Bounds on the addition energy of a six-site cluster with nine bonds in the Hubbard model

The six sites have one orbital each, and the nine bonds are 1–2–3–4–5–6, 1–3, 1–5, 2–5 and 3–6. The Hamiltonian is H = −t Σ hᵢⱼ + U Σ nᵢ↑nᵢ↓, where hᵢⱼ = Σσ (c†ᵢσ cⱼσ + h.c.) hops along a bond. Here t = 1 and U = 3, so energies are in units of t.

E(N) is the lowest energy of this finite lattice model with N electrons and any spin. We bound Δ = E(5) + E(3) − 2E(4).

Bounds are rounded outwards (lower ones down, upper ones up). Differences and percentages come from the printed numbers.

The one-electron levels are −3.141, −0.485, 0 (twice), 1 and 2.626, so four free electrons close a shell below a gap of 0.485.

energy | N = 3 | N = 4 | N = 5 | second difference
free electrons | −6.767 | −7.252 | −7.252 | 0.485
least interaction energy | 0 | 0 | 0 | 0
best determinant found (upper bounds) | −5.814 | −5.618 | −5.073 | 0.349
numerical eigenvector (upper bounds) | −6.057 | −5.970 | −5.405 | 0.478

The numerical eigenvectors have spins 1/2, 0 and 1/2. To prove Δ > 0, lower bounds on E(3) and E(5) must add up to more than 2×(−5.970) = −11.940. For each N we minimize ⟨H⟩ over moments for which ⟨A†B⟩ is a positive semidefinite matrix and ⟨A†(Σnᵢ − N)⟩ = 0, averaging over the eight permutations of the sites that preserve H, and verify the dual solution in interval arithmetic. For N = 3 and 5 every multiplet has a member with total Sᶻ = ½, so that is fixed too. Operators that lead to an impossible sector are set to annihilate the state. Rung 0 draws A and B from 1, cᵢσ, nᵢ, nᵢ↑nᵢ↓, cᵢ↑cᵢ↓ and the spins Sᵢ, and each later rung adds a family, all together with adjoints, spin-rotated images and i ↔ j.

rung | added | most moments | seconds | E(3) ≥ | E(4) ≥ | E(5) ≥ | Δ ≥ | Δ ≤
0 | – | 78 | 0.2 | −6.768 | −7.253 | −7.253 | −2.081 | 3.044
1 | nᵢ↓cᵢ↑ on the 6 sites | 108 | 0.1 | −6.173 | −6.387 | −6.049 | −0.282 | 1.312
2 | Sᶻᵢcⱼ↑ + S⁻ᵢcⱼ↓ on the 9 bonds | 228 | 0.4 | −6.108 | −6.094 | −5.637 | 0.195 | 0.726
3 | Sᶻᵢcₖ↑ + S⁻ᵢcₖ↓ on the 6 pairs i, k two bonds apart | 339 | 0.7 | −6.066 | −6.002 | −5.493 | 0.381 | 0.542
4 | nᵢcⱼ↑ on the 9 bonds | 503 | 1 | −6.060 | −5.986 | −5.466 | 0.414 | 0.510
5 | c†ⱼ↓cᵢ↑cᵢ↓ on the 9 bonds | 693 | 1.9 | −6.058 | −5.979 | −5.456 | 0.426 | 0.496
6 | c†ᵢσ cⱼσ′ and cᵢσ cⱼσ′ on the 9 bonds | 736 | 2.4 | −6.058 | −5.978 | −5.450 | 0.432 | 0.494
7 | the spin-½ parts of c†cc, one factor per site, on the 16 connected triples | 1185 | 15 | −6.058 | −5.971 | −5.407 | 0.475 | 0.480

Rung 2 is the first to prove Δ > 0. By the last, four electrons are favoured over both 3 and 5 for every chemical potential between −5.970 + 6.058 = 0.088 and −5.407 + 5.970 = 0.563. Rung 3 shows that the determinants' 0.349 is too low. The last brackets on the three energies are 0.001, 0.001 and 0.002 wide, which makes that on Δ 0.005 wide, or 1.0% of the trial states' |Δ|.

Rung 7 gives these bounds when it is told less about the sector.

rung 7 with | E(3) ≥ | E(4) ≥ | E(5) ≥ | Δ ≥ | Δ ≤
no condition on Sᶻ | −6.058 | −5.971 | −5.410 | 0.472 | 0.480
only ⟨Σnᵢ⟩ = N | −6.058 | −5.971 | −5.413 | 0.469 | 0.480

These are some of the last rung's uncertified moments, with the symmetry-averaged trial states' in brackets.

moment | N = 3 | N = 4 | N = 5
⟨n₁⟩ | 0.580 (0.580) | 0.766 (0.766) | 0.787 (0.787)
⟨n₃⟩ | 0.460 (0.460) | 0.470 (0.470) | 0.899 (0.901)
⟨n₄⟩ | 0.460 (0.460) | 0.764 (0.764) | 0.814 (0.812)
Σ⟨nᵢ↑nᵢ↓⟩ | 0.167 (0.167) | 0.258 (0.258) | 0.395 (0.396)

Around other electron numbers, rung 7 gives:

N | E(N) ≥ | E(N) ≤ | Δ ≥ | trial Δ | Δ ≤
2 | −5.876 | −5.875 | – | – | –
3 | −6.058 | −6.057 | 0.267 | 0.269 | 0.271
4 | −5.971 | −5.970 | 0.475 | 0.478 | 0.480
5 | −5.407 | −5.405 | 0.509 | 0.512 | 0.516
6 | −4.330 | −4.328 | 1.323 | 1.328 | 1.332
7 | −1.926 | −1.923 | 0.104 | 0.107 | 0.113
8 | 0.588 | 0.589 | – | – | –